A particle in a polyiamond of six triangles

▼A ▲B ·· ··
▲C ▼D ▲E ▼F

These equilateral triangles of side 1 are joined along their common edges. Bound the lowest eigenvalue λ₁ of the continuum −∇² with hard walls. Then enclose the next levels.

Bounds are rounded outwards (lower ones down, upper ones up), and the tabulated levels μ are rounded down. Gaps and ratios come from the printed bounds.

The area is 3√3/2, so Faber–Krahn gives λ₁ ≥ 6.993. Along the three lattice directions, chord lengths ℓ are at most (2, 2, 2) in D; (2, 2, 1) in B, C and E; (2, 1, 1) in A and F. Each chord costs at least π²/ℓ², |∇ψ|² is 2/3 of the three squared derivatives' sum, and no triangle has a smaller Σ1/ℓ² than the first, so λ₁ ≥ (2π²/3)(1/4 + 1/4 + 1/4) ≥ 4.934.

Crouzeix–Raviart functions are linear on each triangle and match only at edge midpoints. Their lowest level μ obeys μu = 16u − 4s, where s sums u over the other edges of an edge's two triangles. By Collatz–Wielandt, the largest s/u for any positive u on the 5 inner edges bounds μ from below:

edge | u | s | s/u ≤
AB | 7 | 16 | 2.286
BD | 16 | 7 + 14 + 16 = 37 | 2.313
CD | 14 | 16 + 16 = 32 | 2.286
DE | 16 | 16 + 14 + 7 = 37 | 2.313
EF | 7 | 16 | 2.286

So μ ≥ 16 − 4×37/16 = 27/4, from BD and DE. Liu's bound 1/λ₁ ≤ 1/μ + (0.1893h)² allows for what such functions miss on triangles of side h. With h = 1 it gives λ₁ ≥ 5.435. From above, take a continuous piecewise linear ψ with these values on the lattice with h = 1/2, where dots lie on the wall:

 ·   ·   ·
   ·   7   ·
     ·  16   ·   ·   ·
   ·  14  16   7   ·
 ·   ·   ·   ·   ·

With Σψ² = 806 and Σψψ′ = 928 over neighbouring pairs, λ₁ ≤ 32(2418 − 928)/(2418 + 928) ≤ 14.25. On finer meshes, the same two methods give:

h | edges | μ | lower | upper | gap/upper | time
1/2 | 28 | 9.688 | 8.91 | 14.25 | 37% | 10 ms
1/4 | 128 | 10.64 | 10.39 | 11.90 | 13% | 20 ms
1/8 | 544 | 10.9469 | 10.88 | 11.32 | 3.9% | 30 ms
1/16 | 2240 | 11.04 | 11.02 | 11.16 | 1.3% | 0.2 s (also bounding λ₂ to λ₉)

The finest mesh also proves λ₂ ≥ ρ = 19.4. For a normalized trial state u of energy Λ < ρ and a field σ with div σ = −Λu, let η² = ∫|σ − ∇u|². Lehmann–Goerisch gives 1/λ₁ ≤ 1/Λ + ρη²/(Λ²(ρ − Λ)).

degree | triangles | η² | lower | upper Λ | gap/upper | time
2 | 24 | 0.19 | 10.81 | 11.25 | 3.9% | 10 ms
4 | 24 | 0.027 | 11.043 | 11.106 | 0.57% | 20 ms
2 | 64, graded | 0.068 | 10.99 | 11.157 | 1.5% | 20 ms
4 | 104, graded | 0.000165 | 11.08824 | 11.088633 | 0.0035% | 40 ms

With λ₆ ≥ 51.2 and five trial states of degree 4, the matrix form of the same bound gives:

level | Liu, h = 1/16 | lower | upper | upper over λ₁'s
2 | 19.47 | 19.5858 | 19.5864 | 1.77
3 | 23.96 | 24.1033 | 24.1041 | 2.17
4 | 33.39 | 33.6716 | 33.6756 | 3.04
5 | 36.98 | 37.3000 | 37.3070 | 3.36